Bounds from closed walks for the mass-imbalanced Hubbard model on a chain with four-rings, 8-rings and five sites per cell at n = 1

Spin-½ electrons move on an infinite one-dimensional lattice with sites A, B, C, D and E in each cell. Each cell's bonds, with the far end's cell offset in brackets, are of four types:
  α: B–C, D–E
  β: B–E, C–D
  γ: A–C(1), E–A(1)
  δ: B–D(1)
Coordination numbers are 2 for A, and 3 for B, C, D and E.

  H = Σ_bonds [−t↑ T↑_ij − t↓ T↓_ij] + Σ_sites U d_i,

with T↑_ij = c†_i↑ c_j↑ + h.c., T↓_ij = c†_i↓ c_j↓ + h.c., n_i = n_i↑ + n_i↓ and d_i = n_i↑ n_i↓. Here t↑ = 1, t↓ = 0.2 and U = 8. There is n = 1 electron per site, with any magnetization, and e is the ground-state energy per site. What do closed walks prove about e and ⟨d⟩?

Bounds are rounded outwards (lower ones down, upper ones up). Gaps come from the printed bounds, as does the percentage after “at least”, which is rounded down.

The Langer–Mattis bound. The lattice is bipartite, so averaging over particle–hole conjugation makes every ⟨n_iσ⟩ = ½. Then b_iσ = (2n_i,−σ − 1)c_iσ has {b, b†} = 1 and ⟨{c, b†}⟩ = 0, so c and b obey Pauli's principle as two orbitals would. Since d = (c†b + b†c)/4 + n_σ/2, H is quadratic in them apart from U/4 per site, and a level ε of the spin-up hopping matrix gives the block [[ε, 5/3], [5/3, 0]] for spin up and 0.2 times that for spin down, with U shared in the ratio of the hoppings. Filling the negative levels gives
  e ≥ 2 − avg √(0.36ε² + 4),
where avg is the mean over that matrix's spectrum. Freezing the down spins on either sublattice, with equal probability, puts the up spins in a staggered potential ±4, so
  e ≤ 2 − avg √(0.25ε² + 4).

At wave number k the levels solve ε⁵ − 7ε³ + (4 cos k)ε² + (6 − 4 cos 2k)ε − 2 cos k + 2 cos 3k = 0. Let w count the walks of j steps to each site. Then Σw², averaged over the start, is M_2j = avg ε^2j.
  From A, by j:
    1: 1 on E(−1), C(1). Σw² = 2.
    2: 2 on A; 1 on B(−1), D(−1), B(1), D(1). Σw² = 8.
    3: 4 on E(−1), C(1); 2 on C(−1), E(1); 1 on B(−2), B, D, D(2). Σw² = 44.
    4: 8 on A; 7 on B(−1), D(−1), B(1), D(1); 2 on A(−2), C, E, A(2); 1 on C(−2), E(−2), C(2), E(2). Σw² = 280.
    5: 22 on E(−1), C(1); 16 on C(−1), E(1); 11 on B, D; 9 on B(−2), D(2); 3 on A(−1), A(1); 2 on E(−3), D(−2), B(2), C(3); 1 on A(−3), A(3). Σw² = 1920.
    6: 49 on B(−1), D(1); 47 on D(−1), B(1); 44 on A; 25 on C, E; 18 on A(−2), A(2); 14 on E(−2), C(2); 12 on C(−2), E(2); 4 on B(−3), D(3); 2 on D(−3), B(3); 1 on E(−4), C(4). Σw² = 13776.
  From B (and likewise D), by j:
    1: 1 on C, E, D(1). Σw² = 3.
    2: 3 on B; 2 on D; 1 on A(−1), A(1), C(1), E(1). Σw² = 17.
    3: 6 on C, E; 5 on D(1); 2 on B(−1), B(1); 1 on E(−2), A, A(2), C(2). Σw² = 109.
    4: 17 on B; 14 on D; 8 on C(1), E(1); 7 on A(−1), A(1); 3 on E(−1), D(2); 2 on C(−1); 1 on B(−2), D(−2), B(2), C(3). Σw² = 737.
    5: 38 on C, E; 33 on D(1); 19 on B(−1), B(1); 11 on A, C(2); 9 on E(−2), A(2); 6 on D(−1); 4 on E(2); 2 on A(−2), C(−2), D(3); 1 on B(−3), B(3). Σw² = 5169.
  From C (and likewise E), by j:
    1: 1 on A(−1), B, D. Σw² = 3.
    2: 3 on C; 2 on E; 1 on E(−2), B(−1), D(1). Σw² = 16.
    3: 6 on B, D; 4 on A(−1); 2 on A(1); 1 on B(−2), D(−2), C(−1), E(−1), C(1), E(1). Σw² = 98.
    4: 16 on C; 14 on E; 8 on B(−1), D(1); 6 on E(−2); 3 on D(−1); 2 on C(−2), A, B(1), C(2); 1 on B(−3), A(−2), A(2). Σw² = 644.
    5: 38 on B, D; 22 on A(−1); 16 on A(1); 13 on E(−1); 12 on C(−1), C(1); 11 on B(−2), E(1); 9 on D(−2); 4 on D(2); 2 on A(−3), E(−3), B(2); 1 on C(−3), C(3). Σw² = 4438.
Carried on to j = 6, this gives M_2 = (2 + 2 × 3 + 2 × 3)/5 = 2.8, M_4 = (8 + 2 × 17 + 2 × 16)/5 = 14.8, M_6 = (44 + 2 × 109 + 2 × 98)/5 = 91.6, M_8 = (280 + 2 × 737 + 2 × 644)/5 = 608.4, M_10 = 4226.8 and M_12 = 30346.

In x = ε², the square root has negative even derivatives and positive odd ones. So Gauss's quadrature overestimates its mean, and Radau's, with an extra node at x = 0, underestimates it.
  One Gauss node, at M_2: e ≥ 2 − √(0.36 × 2.8 + 4) ≥ −0.2379.
  One Radau node, at M_4/M_2 = 37/7 with weight M_2²/M_4 = 98/185: 2 − (87/185) × 2 − (98/185)√(0.25 × 37/7 + 4) gives e ≤ −0.1625.
More nodes are zeros of the orthogonal polynomials P_(j+1) = εP_j − a_j P_(j−1), with a_j = 2.8, 87/35, 390/203, 7070/3393, 322393/118170, ≈1.7958. Numbers marked ≈ are rounded from exact fractions, which the later steps use. Each sum is of weight × square root, and its bound is certified from unrounded values.
  Gauss, to M_6: 29x² − 209x + 156 = 0 at 0.84564 and 6.36126; 0.64567 × 2.07471 + 0.35433 × 2.50800 ≈ 2.22824, so e ≥ −0.2283.
  Radau, to M_8: 117x² − 1087x + 1918 = 0 at 2.36810 and 6.92250; 0.31595 × 2.00000 + 0.42493 × 2.14290 + 0.25912 × 2.39387 ≈ 2.16278, so e ≤ −0.1627.
  Gauss, to M_10: 3030x³ − 36417x² + 109247x − 44468 = 0 at 0.48111, 4.10289 and 7.43481; 0.51613 × 2.04284 + 0.31387 × 2.34031 + 0.17000 × 2.58390 ≈ 2.22819, so e ≥ −0.2282.
  Radau, to M_12: 11117x³ − 153577x² + 586301x − 490423 = 0 at 1.15860, 4.92524 and 7.73077; 0.21084 × 2.00000 + 0.38017 × 2.07115 + 0.28596 × 2.28721 + 0.12303 × 2.43571 ≈ 2.16279, so e ≤ −0.1627.
Walks of 16, 24 or 32 steps give −0.2282 ≤ e ≤ −0.1627, in <0.1 s. By Radau's rule the lower formula is at most −0.2281.

Anderson's bound instead spreads one cell of H − μN over equivalent terms of an operator h on the sites A0 B0 B1 C1 D1 E1 (I) and B0 C0 D0 E0 A1 C2 (II), numbered from 1, and takes its lowest level over all particle numbers. Sites are named by position, so B1 is site B of cell 1. The best weights, at μ = 4, round to
  h on I = −0.12 T↓_34 − 0.18 T↓_56 − 0.02 T↓_36 − 0.29 T↓_45 − 0.12 T↓_14 − 0.2 T↓_25 − 0.54 T↑_34 − 0.97 T↑_56 − 0.1 T↑_36 − 1.44 T↑_45 − 0.53 T↑_14 − T↑_25 + 0.25 d_1 + 0.27 d_2 + 0.39 d_3 + 14.76 d_5 + 8.31 d_4 + 0.77 d_6 − 0.13 n_1 − 0.13 n_2 − 0.19 n_3 − 7.38 n_5 − 4.16 n_4 − 0.38 n_6.
  h on II = −0.1 T↓_34 − 0.09 T↓_14 − 0.17 T↓_45 − 0.11 T↓_56 − 0.03 T↑_12 − 0.46 T↑_34 − 0.43 T↑_14 − 0.03 T↑_23 − 0.99 T↑_45 − 0.48 T↑_56 + 7.75 d_5 + 0.27 d_1 + 0.31 d_3 + 6.94 d_4 − 0.02 d_6 − 3.87 n_5 − 0.14 n_1 − 0.16 n_3 − 3.47 n_4 + 0.01 n_6.
With 0, 1, 2, … electrons the lowest levels are about 0.00, −8.15, −12.02, −12.48, −12.71, −12.88, −13.001, −12.88, −12.71, −12.47, −12.00, −8.14, 0.01 on I; 0.00, −4.74, −7.61, −7.82, −7.967, −7.968, −7.969, −7.969, −7.968, −7.83, −7.63, −4.76, −0.01 on II. The proved minima give e ≥ [−13.0009 − 7.9688 + 4 × 5]/5 ≥ −0.1940. A separate certificate, not shown, has less rounded coefficients, and its own minima over all particle numbers give −0.1938.
Below, U varies, and the best bounds' gap is relative to |upper bound|. The upper bound is the better of the frozen state and a staggered Fermi sea.
U | Langer–Mattis | cluster | upper bound | gap
2 | −0.5375 | −0.5726 | −0.4182 | 29%
4 | −0.3790 | −0.3634 | −0.2804 | 30%
8 | −0.2282 | −0.1938 | −0.1627 | 19%
16 | −0.1225 | −0.0977 | −0.0857 | 14%
32 | −0.0626 | −0.0488 | −0.0435 | 12%
The cluster is better at U = 4, 8, 16 and 32. At large U the two formulas tend to −2.016/|U| and −1.4/|U|.

At U = 8, a matrix-product state of bond dimension 100 improves the upper bound to −0.1774, so at least 22% of the gap between the two 32-step bounds lies on the upper side. Thus −0.1938 ≤ e ≤ −0.1774. The lower bound comes from the separate certificate for the cluster. Since e is concave in U with slope ⟨d⟩, the chord to U = 16 gives ⟨d⟩ ≥ (−0.0977 + 0.1774)/8 ≥ 0.009, and that to U = 4 gives ⟨d⟩ ≤ (−0.1774 + 0.3634)/4 ≤ 0.047. Uncertified, the lower formula's slope is 0.024, and the best trial state has 0.020.